Quantum Max Cut on a graph with 9 vertices and 16 edges

On 9 qubits, hᵢⱼ = (1 − SWAPᵢⱼ)/2 projects on a singlet. Bound the top eigenvalue λ of Σ hᵢⱼ over the 16 edges 1–2, 1–6, 1–8, 2–3, 2–5, 3–4, 3–6, 3–9, 4–5, 4–9, 5–6, 5–8, 6–7, 7–8, 7–9, 8–9.

Bounds are rounded outwards (lower ones down, upper ones up). Percentages come from the printed bounds, and the share of λ that the matching achieves is rounded down.

Any state's score bounds λ from below. A maximum cut, {1,3,5,7,9} | {2,4,6,8}, misses 3–9, 7–9, and scores 14/2 as a product state. Singlets on the matching 1–8, 3–9, 4–5, 6–7 leave 1/4 on the other edges, and score 4 + 12/4 = 7.

From above, a star of d edges has Σh ≤ (d+1)/2, so the positive parts of 2⟨h⟩ − 1 form a fractional matching. Its dual, yᵢ + yⱼ ≥ 1 with y = 1/2 on every vertex, gives λ ≤ (16 + 4.5)/2 = 10.25.

Squares of Hermitian operators are nonnegative, and expand by h² = h and {hᵢⱼ, hᵢₖ} = (hᵢⱼ + hᵢₖ − hⱼₖ)/2. Images are under (1 2)(3 8)(4 7)(5 6).
  (7 − 3h₁₂ − 2h₁₆ − 5h₁₈)² = 49 − 22.5h₁₂ − 16h₁₆ − 32.5h₁₈ − 3h₂₆ − 7.5h₂₈ − 5h₆₈, weight 7, 2 images
  (5 − 2(h₁₆ + h₃₆) − h₅₆ − 3h₆₇)² = 25 − 10(h₁₆ + h₃₆) − 5.5h₅₆ − 13.5h₆₇ − 2h₁₃ − (h₁₅ + h₃₅) − 3(h₁₇ + h₃₇) − 1.5h₅₇, weight 10, 2 images
  (7 − 2(h₁₆ + h₅₆) − 3h₃₆ − 4h₆₇)² = 49 − 15(h₁₆ + h₅₆) − 21h₃₆ − 26h₆₇ − 3(h₁₃ + h₃₅) − 2h₁₅ − 4(h₁₇ + h₅₇) − 6h₃₇, weight 7, 2 images
  (4 − 3h₁₈ − 2h₅₈)² = 16 − 12h₁₈ − 9h₅₈ − 3h₁₅, weight 7, 2 images
  (3 − 2(h₃₄ + h₃₉ + h₄₉))² = 9 − 6(h₃₄ + h₃₉ + h₄₉), weight 53, 2 images
The weighted sum is ≥ 0, with constant 2×7×49 + 2×10×25 + 2×7×49 + 2×7×16 + 2×53×9 = 3050. Dropping non-edges, each coefficient of −h should reach 318:
  1–2: 2×7×22.5 = 315, short by 3
  1–6, 2–5: 7×16 + 10×10 + 7×15 = 317, short by 1 each
  1–8, 2–3: 7×32.5 + 7×12 = 311.5, short by 6.5 each
  3–4, 7–8: 53×6 = 318
  3–6, 5–8: 10×10 + 7×21 + 7×9 = 310, short by 8 each
  3–9, 8–9: 53×6 = 318
  4–5, 6–7: 10×13.5 + 7×26 = 317, short by 1 each
  4–9, 7–9: 53×6 = 318
  5–6: 2×10×5.5 + 2×7×15 = 320
Since h ≤ 1, λ ≤ (3050 + 36)/318 < 9.7045.

Diagonalization certifies 8.92084 ≤ λ ≤ 8.92085. Measured from the lower end, the stars are 15% off and these squares 8.8%. At level k of a hierarchy, a semidefinite program finds the best sum of squares of degree-k polynomials in Paulis or swaps:
  Pauli level 1 (20 moments): λ ≤ 13.5033, 51% off
  swap level 1 (218 moments): λ ≤ 9.1704, 2.8% off
  Pauli level 2 (218 moments, 0.1 s): λ ≤ 9.0922, 1.9% off
  swap level 1 plus products of two edges (823 moments, 1 s): λ ≤ 8.92085, <0.001% off

Uncertified ⟨h⟩ at swap level 1 (in brackets, the top eigenstate), for one edge of each symmetry class: 0.69 (0.67) on 1–2, 0.60 (0.62) on 1–6, 0.67 (0.63) on 1–8, 0.52 (0.39) on 3–4, 0.63 (0.65) on 3–6, 0.37 (0.40) on 3–9, 0.65 (0.53) on 4–5, 0.55 (0.60) on 4–9, 0.51 (0.59) on 5–6. The relaxation puts 12.212 on the 36 pairs within {1…9}, where a total spin ≥ 1/2 allows (9 − 1)(9 + 3)/8 = 12. That constraint alone gives 9.0744, closing 38% of the gap.

Total spin 9/2 scores 0. For each lower total spin S, the top eigenvalue, and its bound from swap level 1 with ⟨hS²⟩ = S(S+1)⟨h⟩ imposed:
  S = 7/2, irrep [8,1], dimension 9 − 1 = 8: x/2 ≈ 3.406, where x⁴ − 16x³ + 90x² − 213x + 179 = 0; bound 3.406
  S = 5/2, irrep [7,2], dimension 36 − 9 = 27: 6.029; bound 6.113
  S = 3/2, irrep [6,3], dimension 84 − 36 = 48: 7.852; bound 8.008
  S = 1/2, irrep [5,4], dimension 126 − 84 = 42: 8.921; bound 9.066
Only S = 1/2 has a bound reaching λ.

By the printed squares alone, the matching achieves 7/9.7045 ≥ 72.1% of λ. With an integral matching the star formula would read (16 + 4)/2 = 10, and the squares prove that too.